Free energy of a spin-1/2 Heisenberg cluster of seven sites

Quantum spins a, b, c, d, e, f, g of size 1/2 have H = ΣJ S·S′ = a·b + a·e + b·c + b·f + c·d + f·g + 2 (a·c + a·f + c·f + d·e). With ħ and Boltzmann's constant 1, bound F = −T ln Z at T = 1.

Bounds are rounded outwards (lower ones down, upper ones up), and the gaps between them come from the printed numbers.

There are 2⁷ = 128 states. With X = S(S + 1) = 3/4, the means mₙ of Hⁿ over them are m₁ = 0, m₂ = ΣJ²XX′/3 = (6×(3/4)² + 4×4×(3/4)²)/3 = 33/8 and, with four triangles, abc, abf, acf and bcf, m₃ = (2/3)ΣΠ(JX) − ΣJ³XX′/6 = (2/3)(3×27/32 + 27/8) − (171/8)/6 = 3/8. Exact integer traces give the next ones as 1179/32, −195/32, 106155/256, −16695/64.

Adding angular momenta, a·(b + e) ≥ −1, 2 (a·c + a·f + c·f) ≥ −3/2, c·(b + d) ≥ −1, f·(b + g) ≥ −1 and 2 d·e ≥ −3/2, so H ≥ −6. Parallel spins give the ceiling 7/2.

Z/128 is the mean over the spectrum of φ(x) = exp(−x), whose derivatives alternate in sign. A Gauss, Radau or Lobatto rule replaces the spectrum by a few weighted nodes with the same first K moments. It fixes none, one or both of those two ends as nodes, and the others are the roots of an orthogonal polynomial. By Hermite's remainder it overestimates Z if it has a node at −6, and otherwise underestimates it.
K = 2: Radau gives (11/107) φ(−6) + (96/107) φ(11/16) ≈ 41.47 + 0.45, so F ≥ −8.588.
   Radau gives (98/131) φ(−33/28) + (33/131) φ(7/2) ≈ 2.431 + 0.008, so F ≤ −5.743.
K = 3: Lobatto gives (229/6118) φ(−6) + 0.7607 φ(−19/30) + (951/4712) φ(7/2) ≈ 15.10 + 1.43 + 0.01, so F ≥ −7.658.
   Gauss, from the roots of 88x² − 8x − 363, gives 0.5112 φ((2 − √7990)/44) + 0.4888 φ((2 + √7990)/44) ≈ 3.725 + 0.061, so F ≤ −6.183.
K = 4: Radau, from the roots of 3804x² − 3724x − 13369, gives 0.015916 φ(−6) + 0.59170 φ(−1.4481) + 0.3924 φ(2.427) ≈ 6.421 + 2.518 + 0.035, so F ≥ −7.047.
   Radau, from the roots of 1374x² + 2831x − 2184, gives 0.310063 φ(−2.65834) + 0.54807 φ(0.5979) + 0.14187 φ(7/2) ≈ 4.4254 + 0.3014 + 0.0043, so F ≤ −6.406.
K = 5: Lobatto, from the roots of 40392x² + 45318x − 88211, gives 0.00696023 φ(−6) + 0.405364 φ(−2.14166) + 0.46243 φ(1.0197) + 0.1252 φ(7/2) ≈ 2.8080 + 3.4511 + 0.1668 + 0.0038, so F ≥ −6.713.
   Gauss, from the roots of x³ + 0.55522x² − 8.9823x − 2.6653, gives 0.19090 φ(−3.1432) + 0.5452 φ(−0.2942) + 0.2639 φ(2.882) ≈ 4.425 + 0.732 + 0.015, so F ≤ −6.495.
K = 6: Radau, from the roots of x³ − 0.3424x² − 8.104x + 0.4893, gives 0.003058 φ(−6) + 0.2616 φ(−2.712) + 0.5023 φ(0.06025) + 0.2330 φ(2.994) ≈ 1.234 + 3.940 + 0.473 + 0.012, so F ≥ −6.586.
   Radau, from the roots of x³ + 2.5647x² − 4.8420x − 5.8593, gives 0.1262 φ(−3.473) + 0.4819 φ(−0.9218) + 0.2929 φ(1.830) + 0.09896 φ(7/2) ≈ 4.068 + 1.211 + 0.047 + 0.003, so F ≤ −6.525.

Twenty traces took <0.01 s. Gaps are relative to −T ln 128 − F, which is 1.68 at the last row's midpoint, and K = 11 is skipped.
K | F ≥ | F ≤ | gap
6 | −6.586 | −6.525 | 3.6%
7 | −6.547 | −6.533 | 0.83%
8 | −6.5388 | −6.5356 | 0.19%
9 | −6.53673 | −6.53616 | 0.034%
10 | −6.53639 | −6.53627 | 0.0071%
12 | −6.5362947 | −6.5362927 | 0.00012%
13 | −6.53629328 | −6.53629305 | 1.4×10⁻⁵%
For the lower bound at K = 6, the bond-by-bond floor −21/2 gives −6.891, and the floor −4.26 from a certified diagonalization gives −6.548.

The susceptibility has χT = tr M²e^(−H/T)/Z, with M = ΣSᶻ. The same rules bound that trace, on the spectrum weighted by M², and it is divided by the opposite bound on Z. The mean of M² over all states is ΣX/3 = 7/4, that of M²H is (2/9)ΣJXX′ = 7/4, and higher powers of H give 279/32, 149/8, 10547/128, 13027/64. With K = 12:
T | F ≥ | F ≤ | χT ≥ | χT ≤
4 | −19.912 | −19.911 | 1.365 | 1.366
2 | −10.664 | −10.663 | 1.086 | 1.087
1 | −6.537 | −6.536 | 0.739 | 0.740
1/2 | −4.986 | −4.984 | 0.425 | 0.429
1/4 | −4.64 | −4.49 | 0.15 | 0.79